Three charges: from a local energy fitted at a few configurations to a proof

Particles 1, 2 and 3 move with masses 1, 1 and 4 and charges −1, −1 and 4, and their centre of mass is at rest. The distances of 1 and 2 from 3 are a and b, and from each other u. Throughout, ∇² stands for Σ∇ᵢ²/mᵢ and ∇f·∇g for Σ∇ᵢf·∇ᵢg/mᵢ, summed over the moving particles. E is the ground-state energy. In units with ħ = 1, in which the Coulomb energy of unit charges at unit distance is 1,
  H = −∇²/2 + V, with V = −4/a − 4/b + 1/u.
A large variational calculation gives E ≈ −10.9365 (computed), and the continuum starts at −6.4. The task is to prove a lower bound without a basis set.

Use Hylleraas's coordinates s = a + b, t = a − b and u. Let p = ab, and let c = (a² + b² − u²)/(2ab) be the cosine of the angle at 3. So V = 1/u − 4s/p, and the configurations are |t| ≤ u ≤ s. The lowest state is unique and has no nodes, so it is a function of s, t and u that is even in t. With Δ = ∇²,
  |∇s|² = 5/2 + c/2, |∇t|² = 5/2 − c/2, |∇u|² = 2, ∇s·∇t = 0, ∇s·∇u = s(1 − c)/u, ∇t·∇u = t(1 + c)/u, Δs = 5s/(2p), Δt = −5t/(2p), Δu = 4/u.

The local energy of φ = exp(−S) is
  W = Hφ/φ = V + ΔS/2 − |∇S|²/2.
For any state ψ of this form, integration by parts gives ⟨ψ|H − W|ψ⟩ = ∫|∇ψ − ψ∇φ/φ|²/2 ≥ 0, so E ≥ inf W (Barta's inequality). Here S must be finite inside the region. It may have cusps, but no kink across a surface, which would add a delta function to W. It is easy to choose the coefficients that maximize the lowest W on a sample of configurations, but that proves nothing, since the optimum tends to push W down wherever it is not sampled. So minimize W numerically to find a counterexample, a simple configuration where W is lower, add it to the sample, and optimize again. The coefficients are rounded one at a time, optimizing the rest again. Rounding can lower W a little. The final bound is a round number just below inf W, and its gap to E comes from the printed numbers. Where W can diverge, the constraint is that its leading coefficient is not negative. Limits are for ε → 0⁺.

Take S = αs + βu + γ(ln(2 + a) + ln(2 + b)) + δt²/u, for which
  ∂S/∂s = α + γ/(2(2 + a)) + γ/(2(2 + b)),
  ∂S/∂t = 2δt/u + γ/(2(2 + a)) − γ/(2(2 + b)),
  ∂S/∂u = β − δt²/u²,
  ΔS = −4δt²(1 + c)/u³ + (4β + 5δ)/u + 5αs/(2p) − 5δt²/(up) − δc/u + 5γ/(2a(2 + a)) − 5γ/(4(2 + a)²) + 5γ/(2b(2 + b)) − 5γ/(4(2 + b)²).
The last two terms of S were picked by scanning about 70 simple ones, with constants sized from the variational wave function. That scan already optimized S over all configurations, and proved E ≥ −11.69 with
  S = 2.35s + 0.2u + 1.3(ln(2 + a) + ln(2 + b)) − 0.125t²/u.
Here the coefficients are found again from a sample, and the known optimum's gap to E sets how finely to round, and when to stop.

Begin with a sample of typical configurations, drawn at random from the variational wave function and moved to the nearest points of a coarse grid:
  s = 0.7, t = 0.1, u = 0.6 (117° apart as seen from 3): W ≈ −21.667 + 7.2917α + 3.3333β + 2.887γ + 4.1512δ − (1.0656α + 0.79835β + 0.45363γ − 0.022177δ)² − (0.60219β − 0.00067897γ + 0.0082586δ)² − (0.010559γ − 0.38858δ)²
  s = 0.45, t = 0.25, u = 0.35 (82° apart as seen from 3): W ≈ −48.571 + 16.071α + 5.7143β + 7.2172γ − 9.1483δ − (1.1339α + 0.48595β + 0.51123γ − 0.24794δ)² − (0.87398β − 0.011829γ + 0.22125δ)² − (0.025281γ − 1.4258δ)²
  s = 1.25, t = 0.5, u = 1 (98° apart as seen from 3): W ≈ −14.24 + 4.762α + 2β + 1.714γ + 0.2381δ − (1.102α + 0.6482β + 0.4236γ − 0.1621δ)² − (0.7615β − 0.0103γ + 0.09104δ)² − (0.04022γ − 1.098δ)²
  s = 1.5, t = 0.5, u = 1.5 (in line on opposite sides of 3): W ≈ −11.33 + 3.75α + 1.333β + 1.247γ + 1.167δ − (α + β + 0.3667γ − 0.1111δ)² − (0.04082γ − 0.8165δ)²
  s = 0.6, t = 0.25, u = 0.35 (53° apart as seen from 3): W ≈ −29.412 + 10.084α + 5.7143β + 4.2585γ − 4.3668δ − (1.1829α + 0.29229β + 0.51581γ − 0.14913δ)² − (0.95633β − 0.014131γ + 0.36389δ)² − (0.02046γ − 1.2333δ)²

Round 1. The best coefficients for the sample are about δ = −0.64, γ = −11, β = −0.52 and α = 7.73, and the lowest W in it is then −10.80. That is above the computed E, so W must be lower somewhere else.
A counterexample is s = 1/ε + ε, t = 0, u = ε (particles 1 and 2 together, both far away), where
  εW → 2β + 2δ + 1.
With these coefficients that is −1.3, so W → −∞. Add it to the sample.

Round 2. The best coefficients for the sample are about δ = −0.33, γ = −4.4, β = −0.16 and α = 4.86, and the lowest W in it is then −10.93.
A counterexample is s = ε, t = 0, u = ε (both at 3, in line on opposite sides of 3), where
  εW → 5α + 2β + 5γ/2 + 3δ − 15.
With these coefficients that is −3.0, so W → −∞. Add it to the sample.

Round 3. The best coefficients for the sample are about δ = −0.096, γ = 0.74, β = 0.12 and α = 2.64, and the lowest W in it is then −11.20.
A counterexample is s = 2.1, t = 2, u = 2 (in line on the same side of 3), where
  W ≈ −81.45 + 25.61α + β + 12.16γ − 49.78δ − (1.225α + 0.4499γ)² − (β − 0.1204γ + δ)².
With these coefficients that is −12.67. Add it to the sample.

Round 4. The best coefficients for the sample are about δ = −0.12, γ = 1.3, β = 0.13 and α = 2.37, and the lowest W in it is then −11.20.
A counterexample is s = 2.3, t = 2, u = 2 (in line on the same side of 3), where
  W ≈ −28.027 + 8.9147α + β + 3.8446γ − 16.504δ − (1.2247α + 0.43238γ)² − (β − 0.11208γ + δ)².
With these coefficients that is −11.81. Add it to the sample.

Round 5. The best coefficients for the sample are about δ = −0.15, γ = 1.6, β = 0.1 and α = 2.26, and the lowest W in it is then −11.23.
A counterexample is s = 1, t = 0, u = 0.5 (60° apart as seen from 3), where
  W = −1.375α² − αβ − 1.1αγ − β² − 0.4βγ − 0.22γ² + 5α + 4β + 1.8γ + 4.5δ − 14.
With these coefficients that is −11.96. Add it to the sample.

Round 6. The best coefficients for the sample are about δ = −0.12, γ = 1.7, β = 0.26 and α = 2.13, and the lowest W in it is then −11.46.
A counterexample is s = 0.7, t = 0.4, u = 0.6 (102° apart as seen from 3), where
  W ≈ −32.273 + 10.606α + 3.3333β + 4.5359γ − 4.9046δ − (1.0941α + 0.64628β + 0.46895γ − 0.28724δ)² − (0.7631β − 0.012555γ + 0.11972δ)² − (0.039704γ − 1.4512δ)².
With these coefficients that is −11.69. Add it to the sample.

Round 7. The best coefficients for the sample are about δ = −0.13, γ = 1.3, β = 0.24 and α = 2.332, and the lowest W in it is then −11.55.
No configuration is much lower now. With S = 2.332s + 0.24u + 1.3(ln(2 + a) + ln(2 + b)) − 0.13t²/u, the inequality W ≥ −11.7, with its denominators cleared, was verified rigorously for all configurations by Bernstein subdivision. That proves E ≥ −11.7, which leaves a gap of 0.76 to the computed E. This bound is worse than the −11.69 that the scan had already proved. Without rounding, the lowest W in the sample could reach −11.54 (computed). So no coefficients can give more than about that, and the rest of the gap needs more terms.